A moment bootstrap for the spinless t–V model on a two-dimensional net with 14-rings and five sites per cell at n = 1/5

Spinless fermions move on an infinite two-dimensional lattice with sites A, B, C, D and E in each cell. Each cell's bonds, with the far end's cell offset in brackets, are of four types:
  α: A–C, A–C(0,1)
  β: B–D, D–E
  γ: C–D
  δ: E–B(1,1)
Coordination numbers are 2 for A, B and E, and 3 for C and D.

  H = Σ_bonds [−t T_ij + V n_i n_j],

with T_ij = c†_i c_j + h.c. and n_i = c†_i c_i. Here t = 1 and V = −1. There are n = 1/5 fermions per site, or 1 per cell, and e is the ground-state energy per site. Which families of operators raise the lower bound on e most?

Bounds on e are rounded outwards (lower ones down, upper ones up). Gaps and percentages come from the rounded bounds.

For any operators O_a, the matrix ⟨O_a† O_b⟩ is positive semidefinite. The expectation values (moments) of a ground state averaged over the symmetries of H obey this. So the least energy of all symmetric moments that do, and that have the given density, is a lower bound, which a sum of squares certifies. Sites are named by position, so B10 is site B of cell (1,0). The equations of motion
  [c(A00), H] = −[c(C00) + c(C01)] − [n(C00) + n(C01)] c(A00),
  [c(B11), H] = −[c(E00) + c(D11)] − [n(E00) + n(D11)] c(B11),
  [c(C01), H] = −[c(A00) + c(A01) + c(D01)] − [n(A00) + n(A01) + n(D01)] c(C01)
suggest which O to try.

Positive density matrices on single bonds, kept throughout, give e ≥ −0.49721. At that optimum the amplitudes g = ⟨c†_i c_j⟩ around site C have Σg² = 2 × 0.258² + 0.282² ≈ 0.213, within Pauli's limit ⟨n⟩(1 − ⟨n⟩) = 0.321 × 0.679 ≈ 0.218. Operators are taken from windows: those of radius 0 to 5, counted in bonds, around the sites E00 B11 hold 2, 4, 8, 14, 20 and 32 sites. Taking as O every c_i and c†_i in the largest window gives −0.46179. With windows of radius 0, 1, 2, 3 and 5 this bound is −0.49721, −0.49721, −0.49022, −0.47488 and −0.46179.

Upper bounds come from trial states. Uncorrelated sites, filled at random, have energy −0.048. A Hartree–Fock state with about equal densities on equivalent sites gives e ≤ −0.43794. Separate strips holding 17/18 of the bonds, in matrix-product states of bond dimension 50, give e ≤ −0.42857. A gap is the distance from a lower bound to −0.43794, relative to the energy −0.048 + 0.43794 = 0.38994 gained over the uncorrelated sites.

Each round now tries every remaining family and keeps the best. One-site operators fill the window of radius 4, and the others that of radius 3, which has 13 bonds. Here a pair i, j is a bond; a triple i, j, k is any three connected sites; l is two bonds from i; ñ_i = n_i − ½. Adjoints are included. The 5-site ρ is the density matrix of the sites A00 C00 D00 E00 B11, A00 C00 A01 C01 D01 and A00 B00 C00 D00 E00. A ground state also has ⟨[H, O]⟩ = 0, which is tried for number-conserving O of low degree whose equation needs no new moments. Trials above a size limit were skipped. Each entry is the rise of the rounded lower bound, in percent of the distance 0.02385 from −0.46179 to the upper bound, and 0 stands for anything under 0.05.
family | new moments at first | round 1 | round 2 | round 3 | round 4
{n_i, c†_i c_j} | 151 | 1.9 | 0 | 0 | 0
c_i c_j | 26 | 0 | 0.2 | 0 | 0
ñ_i c_j | 266 | 30.4 | 8.4 | 2.6 | kept
ñ_i ñ_j | 26 | 0 | 0 | 0 | 0
c†_i c_j c_k | 564 | 0 | 8.6 | not tried | not tried
ñ_i ñ_j c_k | 653 | 0.7 | 11.0 | kept | kept
c_i c_l | 39 | 0 | 0.3 | 0 | 0
5-site ρ | 269 | 35.2 | kept | kept | kept
⟨[H, O]⟩ = 0 | 0 | no equations | 1.0 | 0.6 | 1.0
Once 5-site ρ is in, the gain from ñ_i ñ_j c_k grows from 0.7% to 11.0%. Once 5-site ρ is in, the gain from c†_i c_j c_k grows from 0% to 8.6%. Most of what ñ_i c_j offered in round 1 is also supplied by 5-site ρ. Most of what ñ_i c_j offered in round 2 is also supplied by ñ_i ñ_j c_k.

In the ladder each row adds to those above it. The last columns are some uncertified means at one optimum. Sums and limits use their unrounded values.
added | moments | largest matrix | seconds for this solve alone | lower bound | gap | T_ij on α | n_i n_j on α | T_ij on β | T_ij on γ | n_i n_j on γ | Σg² | Pauli's limit
bonds only | 12 | 2 | <0.1 | −0.49721 | 15% | 0.517 | 0.000 | 0.333 | 0.563 | 0.000 | 0.213 | 0.218
c_i | 100 | 32 | <0.1 | −0.46179 | 6.1% | 0.373 | 0.034 | 0.352 | 0.460 | 0.041 | 0.123 | 0.200
5-site ρ | 369 | 32 | 0.2 | −0.45339 | 4.0% | 0.363 | 0.028 | 0.352 | 0.449 | 0.041 | 0.116 | 0.200
ñ_i ñ_j c_k | 925 | 80 | 1 | −0.45076 | 3.3% | 0.368 | 0.029 | 0.343 | 0.460 | 0.038 | 0.121 | 0.203
ñ_i c_j | 1314 | 106 | 3 | −0.45014 | 3.1% | 0.368 | 0.028 | 0.343 | 0.459 | 0.038 | 0.120 | 0.203
⟨[H, O]⟩ = 0 | 1314 | 106 | 3 | −0.44991 | 3.1% | 0.364 | 0.027 | 0.348 | 0.460 | 0.038 | 0.119 | 0.202

From the bound −0.44991 after round 4, leaving out c_i costs 0.01617; ñ_i ñ_j c_k costs 0.00115; 5-site ρ costs 0.00107; ñ_i c_j costs 0.00071; ⟨[H, O]⟩ = 0 costs 0.00023.

The gap 0.01197 of the best bound splits among the terms of H by the difference of their uncertified means:
term | coefficient per site | mean in the bound | in the best trial state | part of the gap
T_ij on α bonds | −0.4 | 0.3636 | 0.3443 | 0.0077
n_i n_j on α bonds | −0.4 | 0.0272 | 0.0149 | 0.0049
T_ij on β bonds | −0.4 | 0.3476 | 0.3577 | −0.0040
n_i n_j on β bonds | −0.4 | 0.0138 | 0.0075 | 0.0025
T_ij on γ bonds | −0.2 | 0.4597 | 0.4869 | −0.0054
n_i n_j on γ bonds | −0.2 | 0.0380 | 0.0199 | 0.0036
T_ij on δ bonds | −0.2 | 0.2370 | 0.2280 | 0.0018
n_i n_j on δ bonds | −0.2 | 0.0105 | 0.0061 | 0.0009

Result: −0.44991 ≤ e ≤ −0.43794, a gap of 3.1%.